Weighted cluster bounds for the Kondo lattice model on the dimerized chain at n = 1

Spin-½ electrons move on an infinite one-dimensional lattice with sites A and B in each cell. Each site i also has a localized spin ½, labelled i′. Each cell's bonds, with the far end's cell offset in brackets, are of two types:
  α (strong): A–B, with t = 1
  β (weak): B–A(1), with t = 0.8
Each site has two bonds.

  H = −Σ_bonds t T_ij + Σ_sites J_K S_i·S_i′,

with T_ij = Σ_σ (c†_iσ c_jσ + h.c.) and S_i the spin at i. Here J_K = 0.5. There is n = 1 electron per site, and e is the ground-state energy per site. How well do clusters of 2 to 5 sites, and stars, bound e from below?

Bounds are rounded outwards (lower ones down, upper ones up), and levels are rounded down unless marked “about”. Gaps and percentages come from the printed numbers.

Single bonds. Sharing each site's terms equally among its bonds writes H as a sum of two-site operators h.
  α, 1 per cell: h = −T_12 + 0.25(S_1·S_1′ + S_2·S_2′). With N = 0 to 4 electrons the lowest levels are 0, −0.0625 − 0.125√73 ≥ −1.1306, −2.0134, −0.0625 − 0.125√73 ≥ −1.1306 and 0.
  β, 1 per cell: h = −0.8 T_12 + 0.25(S_1·S_1′ + S_2·S_2′). The levels are 0, −0.0625 − 0.025√1209 ≥ −0.9318, −1.6173, −0.0625 − 0.025√1209 ≥ −0.9318 and 0.
The minima add, so e ≥ [−2.0134 − 1.6173]/2 ≥ −1.8154.

Stars. Give each site its own terms and half of each of its bonds. Its neighbours then enter through a single orbital 2, with hopping ½√(Σt²).
  Σt² = 1² + 0.8², so h = −√0.41 T_12 + 0.5 S_1·S_1′, with lowest levels 0, −0.1875 − 0.0125√2849 ≥ −0.8548, −1.3031, −0.1875 − 0.0125√2849 ≥ −0.8548 and 0 for N = 0 to 4.
So e ≥ 2 × (−1.3031)/2 = −1.3031.

Upper bounds come from trial states. Uncorrelated sites, filled at random so as to minimize just the on-site terms, have energy −0.375. A Fermi sea among frozen local spins (hardly any net spin) gives e ≤ −1.1774. Matrix-product states of bond dimension 16, 40 and 100 give e ≤ −1.1863, −1.1934 and −1.1941. A gap is the distance from a lower bound to −1.1941, relative to the energy −0.375 + 1.1941 = 0.8191 gained over the uncorrelated sites.

Anderson's clusters. Averaging a ground state over the lattice's symmetries keeps its energy and gives equivalent terms equal means. All sites are equivalent. So if a cluster operator h has the same total coefficient, for each type of term, as one cell of H, then 2e = ⟨h⟩, which is at least the lowest level λ of h over all sectors of particle number and Sᶻ. Particle–hole symmetry makes a chemical potential unnecessary. A cluster's means refer to the lowest state of h, or to a mixture if there are several. The table gives the lower bound on e when each total is shared equally, and when the shares are optimized. Sites are named by position, so B1 is site B of cell 1.
row | sites | bonds | largest sector | equal weights | optimized | gap | seconds
(a) | A0 B0 A1 | 1α 1β | 56 | −1.3825 | −1.3031 | 13% | <0.1
(b) | A0 B0 A1 B1 | 2α 1β | 346 | −1.3150 | −1.3006 | 13% | 0.1
(c) | A0 B0 A1 B1 A2 | 2α 2β | 2252 | −1.3037 | −1.2401 | 5.6% | 5
Optimized, (a) with 3 sites beats every equal-weight row.

Number the sites as listed, from 1. Row (a) has bonds α 12, β 23. Its optimized weights round to
  h = −T_12 − 0.8 T_23 + S_2·S_2′.
With 0, 1, 2, … electrons the lowest levels are about 0.00, −1.71, −2.606, −2.606, −2.606, −1.71, 0.00. The proved minimum gives e ≥ −2.6062/2 = −1.3031.

Row (b) has bonds α 12 34, β 23. In its certificate, h is the sum over rows of the coefficient times the average of the operators.
operators | equal share | mean at equal shares (uncertified) | optimized coefficient, rounded
S_i·S_i′, total 1:
  S_1·S_1′, S_4·S_4′ | 1/2 | −0.25 | 0.11
  S_2·S_2′, S_3·S_3′ | 1/2 | −0.07 | 0.89
The terms that leave no choice add −(T_12 + T_34)/2 − 0.8 T_23.
The levels are about 0.00, −1.24, −2.13, −2.40, −2.601, −2.40, −2.13, −1.24, 0.00. The proved minimum gives e ≥ −2.6012/2 = −1.3006. Equal weights let ⟨S_2·S_2′⟩ exceed ⟨S_1·S_1′⟩ by 0.18, and the optimum brings both to about −0.09.

Reweighting (b) gains 0.0144, or 12% of its gap at equal weights.

The gap 0.1065 of (b) splits among the terms of H by the difference of their uncertified means:
term | coefficient per site | mean in the bound | in the best trial state | part of the gap
T_ij on α bonds | −0.5 | 1.53373 | 1.56899 | −0.0176
T_ij on β bonds | −0.4 | 1.22406 | 0.87201 | 0.1408
S_i·S_i′ | 0.5 | −0.08820 | −0.12168 | −0.0167

Result: −1.2401 ≤ e ≤ −1.1941, a gap of 5.6%. The lower bound comes from row (c), by a separate certificate that is not shown. The best mean-field energy found, −1.1774, is too high by 0.0167 to 0.0627.